Free energy of a spin-1/2 Heisenberg cluster on a Möbius ladder of 5 rungs

Quantum spins a, b, c, d, e, f, g, h, i, j of size 1/2 have H = ΣJ S·S′ = a·b + c·d + e·f + g·h + i·j − (a·f + a·j + b·c + b·g + c·h + d·e + d·i + e·j + f·g + h·i). With ħ and Boltzmann's constant 1, bound F = −T ln Z at T = 1.

Bounds are rounded outwards (lower ones down, upper ones up), and the gaps between them come from the printed numbers.

There are 2¹⁰ = 1024 states. With X = S(S + 1) = 3/4, the means mₙ of Hⁿ over them are m₁ = 0, m₂ = ΣJ²XX′/3 = (5×(3/4)² + 10×(3/4)²)/3 = 45/16 and, with no triangles, m₃ = −ΣJ³XX′/6 = −(5×(3/4)² − 10×(3/4)²)/6 = 15/32. Exact integer traces give the next ones as 4905/256, 2325/256, 745365/4096, 1229865/8192.

Adding angular momenta, a·b ≥ −3/4, −f·(a + g) ≥ −1/2, −j·(a + e) ≥ −1/2, −b·(c + g) ≥ −1/2, c·d ≥ −3/4, −h·(c + i) ≥ −1/2, −d·(e + i) ≥ −1/2, e·f ≥ −3/4, g·h ≥ −3/4 and i·j ≥ −3/4, so H ≥ −25/4. Likewise a·b ≤ 1/4, −f·(a + g) ≤ 1, −j·(a + e) ≤ 1, −b·(c + g) ≤ 1, c·d ≤ 1/4, −h·(c + i) ≤ 1, −d·(e + i) ≤ 1, e·f ≤ 1/4, g·h ≤ 1/4 and i·j ≤ 1/4, so H ≤ 25/4.

Z/1024 is the mean over the spectrum of φ(x) = exp(−x), whose derivatives alternate in sign. A Gauss, Radau or Lobatto rule replaces the spectrum by a few weighted nodes with the same first K moments. It fixes none, one or both of those two ends as nodes, and the others are the roots of an orthogonal polynomial. By Hermite's remainder it overestimates Z if it has a node at −25/4, and otherwise underestimates it.
K = 2: Radau gives (9/134) φ(−25/4) + (125/134) φ(9/20) ≈ 34.79 + 0.59, so F ≥ −10.498.
   Radau gives (125/134) φ(−9/20) + (9/134) φ(25/4) ≈ 1.463 + 0.0001, so F ≤ −7.312.
K = 3: Lobatto gives 0.03504 φ(−25/4) + 0.9280 φ(−3/232) + 0.03696 φ(25/4) ≈ 18.15 + 0.94 + 7×10⁻⁵, so F ≥ −9.881.
   Gauss, from the roots of 48x² − 8x − 135, gives 0.5248 φ((1 − √406)/12) + 0.4752 φ((1 + √406)/12) ≈ 2.588 + 0.082, so F ≤ −7.913.
K = 4: Radau, from the roots of 2864x² − 2384x − 7197, gives 0.007175 φ(−25/4) + 0.6088 φ(−1.223) + 0.3840 φ(2.055) ≈ 3.717 + 2.068 + 0.049, so F ≥ −8.696.
   Radau, from the roots of 208x² + 112x − 519, gives 0.428182 φ(−1.87163) + 0.5639 φ(1.333) + (33/4153) φ(25/4) ≈ 2.7827 + 0.1487 + 2×10⁻⁵, so F ≤ −8.006.
K = 5: Lobatto, from the roots of 18416x² − 2112x − 46107, gives 0.0038292 φ(−25/4) + 0.5153 φ(−1.526) + 0.4762 φ(1.641) + 0.004635 φ(25/4) ≈ 1.984 + 2.370 + 0.092 + 9×10⁻⁶, so F ≥ −8.424.
   Gauss, from the roots of 176x³ − 72x² − 1187x + 120, gives 0.23203 φ(−2.4533) + 0.5831 φ(0.1006) + 0.1849 φ(2.762) ≈ 2.698 + 0.527 + 0.012, so F ≤ −8.106.
K = 6: Radau, from the roots of x³ − 1.167x² − 6.113x + 2.587, gives 0.00091244 φ(−25/4) + 0.29781 φ(−2.1805) + 0.55473 φ(0.4029) + 0.14655 φ(2.945) ≈ 0.473 + 2.636 + 0.371 + 0.008, so F ≥ −8.181.
   Radau, from the roots of 64704x³ + 27440x² − 407356x − 90399, gives 0.185865 φ(−2.62198) + 0.5632 φ(−0.2203) + 0.2497 φ(2.418) + 0.001202 φ(25/4) ≈ 2.5581 + 0.7020 + 0.0222 + 2×10⁻⁶, so F ≤ −8.120.

Twenty traces took 0.4 s. Gaps are relative to −T ln 1024 − F, which is 1.20 at the last row's midpoint, and K = 11 is skipped.
K | F ≥ | F ≤ | gap
6 | −8.181 | −8.120 | 5.1%
7 | −8.153 | −8.130 | 1.9%
8 | −8.1359 | −8.1323 | 0.30%
9 | −8.1343 | −8.1332 | 0.092%
10 | −8.13344 | −8.13328 | 0.013%
12 | −8.1333346 | −8.1333300 | 0.00038%
13 | −8.13333250 | −8.13333149 | 8.4×10⁻⁵%
For the lower bound at K = 6, the floor −4.28 from a certified diagonalization gives −8.149.

The susceptibility has χT = tr M²e^(−H/T)/Z, with M = ΣSᶻ. The same rules bound that trace, on the spectrum weighted by M², and it is divided by the opposite bound on Z. The mean of M² over all states is ΣX/3 = 5/2, that of M²H is (2/9)ΣJXX′ = −5/8, and higher powers of H give 175/32, −275/128, 14385/512, −12505/2048. With K = 12:
T | F ≥ | F ≤ | χT ≥ | χT ≤
4 | −28.070 | −28.069 | 2.603 | 2.604
2 | −14.527 | −14.526 | 2.598 | 2.599
1 | −8.134 | −8.133 | 2.334 | 2.335
1/2 | −5.402 | −5.398 | 1.49 | 1.52
1/4 | −4.92 | −4.41 | 0.07 | 3.80